A Delsarte–Yudin test of a Reed–Solomon code of length 4 and dimension 3 over GF(4) as a ground state of 1/r⁶ on S¹¹

N = 64 classical particles lie on the unit sphere in ℝ¹², and r is the chord between two. The energy E sums 1/r⁶ over all 2016 pairs, and E₀ is its minimum. The candidate is the values of all polynomials of degree below 3 over GF(4) at 4 fixed points, with each symbol replaced by a vertex of a regular tetrahedron centred at 0 and the whole vector normalized.

Bounds are rounded outwards (lower ones down, upper ones up). Unlike other decimals, differences from a bound (also as percentages) use its printed value, and shares of the slack are rounded so that they add up.

Words that differ in w places have the inner product 1 − (1/3)w. Any 3 symbols determine a word, so inclusion–exclusion counts its partners as 18 at w = 2, 24 at w = 3, 21 at w = 4.

With t = x·y = 1 − r²/2, a pair has f(t) = 1/(2 − 2t)³. The zonal polynomials of S¹¹ are P₁ = t, P₂ = (12t² − 1)/11, P₃ = (14t³ − 3t)/11, P₄ = (224t⁴ − 84t² + 3)/143, P₅ = (288t⁵ − 160t³ + 15t)/143, … Decimals are calculated from unrounded values, and then rounded.
t | partners n | f | P₂ | P₃ | P₄ | P₅
−1/3 | 21 | 27/512 | 1/33 | 13/297 | −289/11583 | −7/3861
0 | 24 | 1/8 | −1/11 | 0 | 3/143 | 0
1/3 | 18 | 27/64 | 1/33 | −13/297 | −289/11583 | 7/3861
So E/N = ½ Σ n f = 5991/1024. The candidate's structure factors S_k = 1 + Σ n P_k are S₁ = 0, S₂ = 0, S₃ = 112/99, S₄ = 2048/3861, S₅ = 1280/1287, so it's a 2-design. Any configuration's S_k are sums of squares, and for h = Σ c_k P_k,
2E/N = 64c₀ − h(1) + Σ n (f − h) + Σ_(k≥1) c_k S_k.
A bound needs h ≤ f and c₁, c₂, … ≥ 0.

Interpolating f at its own −1/3, −1/3, 0, 0, 1/3, 1/3 gives Newton coefficients 27/512, 243/2048, 603/2048, 1107/2048, 6561/4096, 32319/8192, and h = 107489/458752 + 0.88991 P₁ + (427845/262144) P₂ + (75735/28672) P₃ + 1.8621 P₄ + (513513/262144) P₅. It proves E₀/N ≥ 2.888, and misses the candidate by (c₃S₃ + c₄S₄ + c₅S₅)/2 ≈ 2.96.

In an ideal 3-design, the 63 partners would have Σt = −1, Σt² = 13/3, Σt³ = −1. Gauss quadrature puts them at the roots of 153t² + 33t − 10, that is at −0.3853, 0.1696, with weights 21.06, 41.94. Let h touch f nearby. The divided differences of f at −2/5, −2/5, 1/5, 1/5 are
order 0: 125/2744, 125/2744, 125/512, 125/512
order 1: 1875/19208, 58125/175616, 1875/2048
order 2: 0.38894, 684375/702464
order 3: 0.97552
Newton's products expand as
t + 2/5 = 2/5 + P₁
(t + 2/5)² = 73/300 + (4/5) P₁ + (11/12) P₂
(t + 2/5)²(t − 1/5) = 9/500 + (3/14) P₁ + (11/20) P₂ + (11/14) P₃
So h = 0.1968 + 0.61781 P₁ + 0.89306 P₂ + 0.76648 P₃. The slack f − h = (625/4917248)(t + 2/5)²(t − 1/5)²(11539 − 18430t + 7675t²)/(1 − t)³ is nonnegative on [−1, 1). Hence E₀/N ≥ (64c₀ − h(1))/2 ≈ (64 × 0.1968 − 108625/43904)/2, and
5.060 ≤ E₀/N ≤ 5.851.

These bounds differ by 0.791, which is 25% of the 3.15 saved over random positions. Of the slack, 1.7% comes from t = −1/3, 14.2% from t = 0, 29.2% from t = 1/3 and 54.9% from S₃. The candidate is not a ground state: numerical descent reaches a verified E/N ≤ 5.137, which is below the candidate's E/N by 0.714, or 90% of the gap. So 5.060 ≤ E₀/N ≤ 5.137.

Lower degrees give 3.7 (degree 1, contacts at −0.016) and 4.3 (degree 2, contacts at −1, 0.054).